Bounds on the spin states of a triangle of two-orbital ions with five electrons

The cluster has six orbitals and five electrons, with model parameters in eV:
- ions A, B and C: orbitals a and b at ε = 0; U = 4, J = 0.8
Each atom has Σ εᵢnᵢ + U Σ nᵢ↑nᵢ↓, plus Kanamori's (U − 5J/2)nᵢnⱼ − 2J Sᵢ·Sⱼ + J(c†ᵢ↑c†ᵢ↓cⱼ↓cⱼ↑ + h.c.) for each pair of its orbitals. The hopping −t Σσ (c†ᵢσ cⱼσ + h.c.) has t = 0.2 for A(a)–B(a), B(a)–C(a) and A(a)–C(a).

E(S) is this finite model's lowest energy with total spin S, measured from 3.2 eV, the rounded minimum without hopping. Which spin is lowest, and how much of the Hilbert space does a proof need?

Bounds are rounded outwards (lower ones down, upper ones up, after a tiny safety margin that can shift even round values). Differences and percentages come from the printed numbers.

Write n(s) for an atom with n electrons and spin s. The atomic multiplets used below are
- A, B and C: 1(1/2) at 0; 2(1) at 1.6; 2(0) at 3.2; 3(1/2) at 8

Sort the states of spin S into classes by the multiplet on each atom, merging classes that differ by a symmetry of the bond pattern. If a state's parts have lengths xₖ, then ⟨H⟩ ≥ Σ fₖxₖ² − 2Σ τₖₗxₖxₗ, where fₖ is class k's atomic energy and τₖₗ, for l < k, is the norm of the hopping between two classes. So this comparison matrix's lowest eigenvalue bounds E(S) from below. H also conserves the parity of the electron count in each of {A(a), B(a), C(a)}, A(b), B(b) and C(b), so each parity sector can have its own matrix, and E(S) is at least the least of their bounds. Numerically a lowest state lies in (even, odd, odd, odd) for S = 1/2, 3/2 and 5/2. There the matrix has four classes for S = 1/2, three classes for S = 3/2 and one class for S = 5/2. Hopping within a class lowers f by the amount shown.

class | A B C | f | τ to earlier rows, S = 1/2 | τ to earlier rows, S = 3/2 | τ to earlier rows, S = 5/2 | x² at the bound, S = 1/2 | true weight
1 | 2(1) 2(1) 1(1/2) | 0 | 0.300 within | 0.300 within | 0.200 within | 0.974 | 0.983
2 | 2(1) 2(0) 1(1/2) | 1.6 | 0.200 to 1, 0.173 within | 0.224 to 1, 0.300 within | no such state | 0.017 | 0.009
3 | 2(0) 2(0) 1(1/2) | 3.2 | 0.245 to 2, 0.100 within | no such state | no such state | 0.0002 | 0.0001
4 | 3(1/2) 1(1/2) 1(1/2) | 4.8 | 0.450 to 1, 0.316 to 2, 0.224 to 3 | 0.400 to 1, 0.400 to 2 | no such state | 0.009 | 0.008

With their entries unrounded, the matrices' lowest eigenvalues are at least −0.3692, −0.3705 and −0.2001. Next, keep all states below a cut in f. Alone they give an upper bound. Keeping their coupling to the rest, whose own block is replaced by floors from its comparison matrix, gives a lower bound. For S = 1/2 the cuts keep 12, 36 and 144 of 210 states. The last row is a verified diagonalization, and the others took 0.4 s in all.

method | E(1/2) | E(3/2) | E(5/2)
classes by charge alone | ≥ −0.399 | ≥ −0.389 | ≥ −0.201
classes by multiplet | ≥ −0.403 | ≥ −0.410 | ≥ −0.201
classes by multiplet and parity | ≥ −0.370 | ≥ −0.371 | ≥ −0.201
cut at 1 eV | [−0.370, −0.299] | [−0.344, −0.299] | [−0.201, −0.199]
cut at 3 eV | [−0.358, −0.313] | [−0.342, −0.306] | [−0.201, −0.199]
cut at 6 eV | [−0.358, −0.357] | [−0.342, −0.341] | [−0.201, −0.199]
all states | [−0.3575, −0.3574] | [−0.3418, −0.3417] | [−0.2001, −0.1999]

For S = 1/2 the multiplet bound in the sector shown misses the last row's upper end by 0.0118 eV, or 3.3% of |E(1/2)|, which measures the gain from hopping. Making the true state's couplings between classes all negative changes nothing, so the slack comes from its parts not attaining the norms and floors. Finer classes needn't help: for S = 1/2 and 3/2, splitting the charge classes by multiplet lowers the bound. The ground state is a doublet, and the quartet is 15.6 to 15.8 meV higher. Given its upper bound, the rows down to the cut at 1 eV already exclude the other spins shown.

With every hopping scaled, the bound by multiplet and parity and a numerical eigenvector give these brackets.

factor | E(1/2) | E(3/2) | E(5/2) | width/|E(1/2)|
0.25 | [−0.07925, −0.07869] | [−0.0792, −0.0775] | [−0.05001, −0.04999] | 0.71%
0.5 | [−0.1672, −0.1646] | [−0.1670, −0.1601] | [−0.10001, −0.09999] | 1.6%
1.5 | [−0.606, −0.576] | [−0.612, −0.546] | [−0.30001, −0.29999] | 5.2%
2 | [−0.876, −0.819] | [−0.889, −0.774] | [−0.40001, −0.39999] | 7.0%